Freezing one spin at a time: a lower bound for an eight-site piece of the triangular lattice in the Hubbard model

The sites, with one orbital each, lie on a triangular grid:

 1   2   3
   4   5   6
     7   8

The 14 nearest-neighbour bonds are 1–2–3, 4–5–6, 7–8, 1–4, 2–4, 2–5, 3–5, 3–6, 4–7, 5–7, 5–8 and 6–8. The Hamiltonian is H = −t Σ hᵢⱼ + U Σ nᵢ↑nᵢ↓, where hᵢⱼ = Σσ (c†ᵢσ cⱼσ + h.c.) hops along a bond. Here t = 1 and U = 8, so energies are in units of t.

We bound E₀, the lowest energy of this finite lattice model with eight electrons, from below using only 8×8 matrices.

Bounds are rounded outwards (lower ones down, upper ones up, after a tiny safety margin that can shift even round values), unless marked “about”. Gaps and percentages come from the printed numbers.

The one-electron levels are −3.784, −1.609, −1, 0.281, 1, 1.263, 1.849 and 2, so eight free electrons close a shell below a gap of 0.719. Minimizing the one-body part and the interaction separately gives about −12.22. From above, the best determinant found, with Sᶻ = 1, gives −2.456 and a Lanczos vector of spin 0 over 4900 determinants gives E₀ ≤ −3.212, a correlation energy of 0.756.

Every multiplet has a state with four electrons of each spin. Write H = H↑ + H↓, where H↑ has the up spins' one-body terms and half of the interaction. The down electrons don't move in H↑ (a Falicov–Kimball model), so its minimum is found by freezing them on four sites, raising those by 4, and filling the lowest four levels. H↓ has the same minimum. There are 70 patterns, in 38 symmetry classes, and all were bounded in interval arithmetic in <0.01 s. These are the lowest eight and the highest two. A bond is cut if just one of its ends holds a frozen electron.

frozen on | equivalent patterns | bonds cut | moving electrons there | energy ≥
{2, 5, 6, 7} | 2 | 10 | 0.43 | −2.3665
{2, 4, 5, 6} | 2 | 9 | 0.46 | −2.2659
{1, 5, 6, 7} | 2 | 10 | 0.39 | −2.1400
{1, 4, 5, 6} | 2 | 9 | 0.42 | −2.1237
{1, 2, 5, 6} | 2 | 9 | 0.42 | −2.1224
{1, 3, 5, 7} | 1 | 10 | 0.38 | −2.1059
{2, 4, 6, 7} | 2 | 10 | 0.40 | −2.0719
{1, 3, 4, 5} | 2 | 9 | 0.38 | −2.0649
{3, 5, 6, 8} | 2 | 5 | 0.43 | −1.4000
{1, 2, 3, 4} | 2 | 5 | 0.37 | −1.3441

With {2, 5, 6, 7} frozen, the filled levels are −2.076, −0.858, −0.236 and 0.803, and the next is 4.000. No pattern cuts more than its 10 bonds. Before rounding, the filled levels add up to the table's first energy, so E₀ ≥ 2×(−2.3665) = −4.7330. That closes 83% of the distance from −12.22 to the upper bound and leaves 201% of the correlation energy.

Nothing yet makes the frozen and the moving electrons share one density, as the two spins do at Sᶻ = 0 in any multiplet. Adding Σ wᵢ(nᵢ↑ − nᵢ↓) to H↑ and subtracting it from H↓ leaves H unchanged, and keeps the halves mirror images. A moving electron now pays wᵢ and a frozen one −wᵢ. The table gives mean densities per spin and site for the pattern above, each rounded on its own, and tuned values of w, with w₁ = 0.

equivalent sites | frozen | moving | trial state | w
1 | 0 | 0.97 | 0.50 | 0
2, 4 | 1/2 | 0.48 | 0.50 | −0.12
3, 7 | 1/2 | 0.48 | 0.49 | −0.13
5 | 1 | 0.14 | 0.51 | −0.29
6, 8 | 1/2 | 0.48 | 0.50 | −0.15

lowest patterns now | bonds cut | filled levels' sum ≥ | Σw over the pattern | energy ≥
{2, 4, 6, 7} | 10 | −2.6276 | −0.52 | −2.1076
{1, 3, 5, 7} | 10 | −2.6569 | −0.55 | −2.1069
{1, 4, 5, 6} | 9 | −2.6648 | −0.56 | −2.1048
{2, 5, 6, 7} | 10 | −2.7942 | −0.69 | −2.1042
{1, 2, 5, 6} | 9 | −2.6641 | −0.56 | −2.1041
{1, 5, 6, 7} | 10 | −2.6736 | −0.57 | −2.1036

So E₀ ≥ 2×(−2.1076) = −4.2152, and the gap shrinks by 34%, to 133% of the correlation energy. For other U and electron numbers N the same steps give:

U | N | a lowest pattern at w = 0 | bonds cut | E₀ ≥ | with tuned w | E₀ ≤ (determinant)
−4 | 8 | {1, 2, 6, 7} | 10 | −23.155 | −22.861 | −21.361
0.5 | 8 | {2, 4, 5, 6} | 9 | −11.408 | −11.234 | −11.182
2 | 8 | {2, 4, 5, 6} | 9 | −9.294 | −8.770 | −8.100
4 | 8 | {2, 5, 6, 7} | 10 | −7.155 | −6.571 | −4.687
16 | 8 | {2, 5, 6, 7} | 10 | −2.612 | −2.383 | −1.246
8 | 2 | {1} | 2 | −7.419 | −6.912 | −6.383
8 | 4 | {3, 7} | 6 | −9.756 | −9.079 | −7.523
8 | 6 | {1, 6, 7} | 8 | −8.624 | −8.461 | −6.143
8 | 10 | {2, 3, 4, 5, 7} | 6 | 7.870 | 8.467 | 10.364
8 | 12 | {1, 2, 3, 4, 5, 6} | 4 | 25.054 | 25.287 | 25.889
8 | 14 | {1, 2, 3, 4, 6, 7, 8} | 6 | 43.999 | 44.139 | 44.152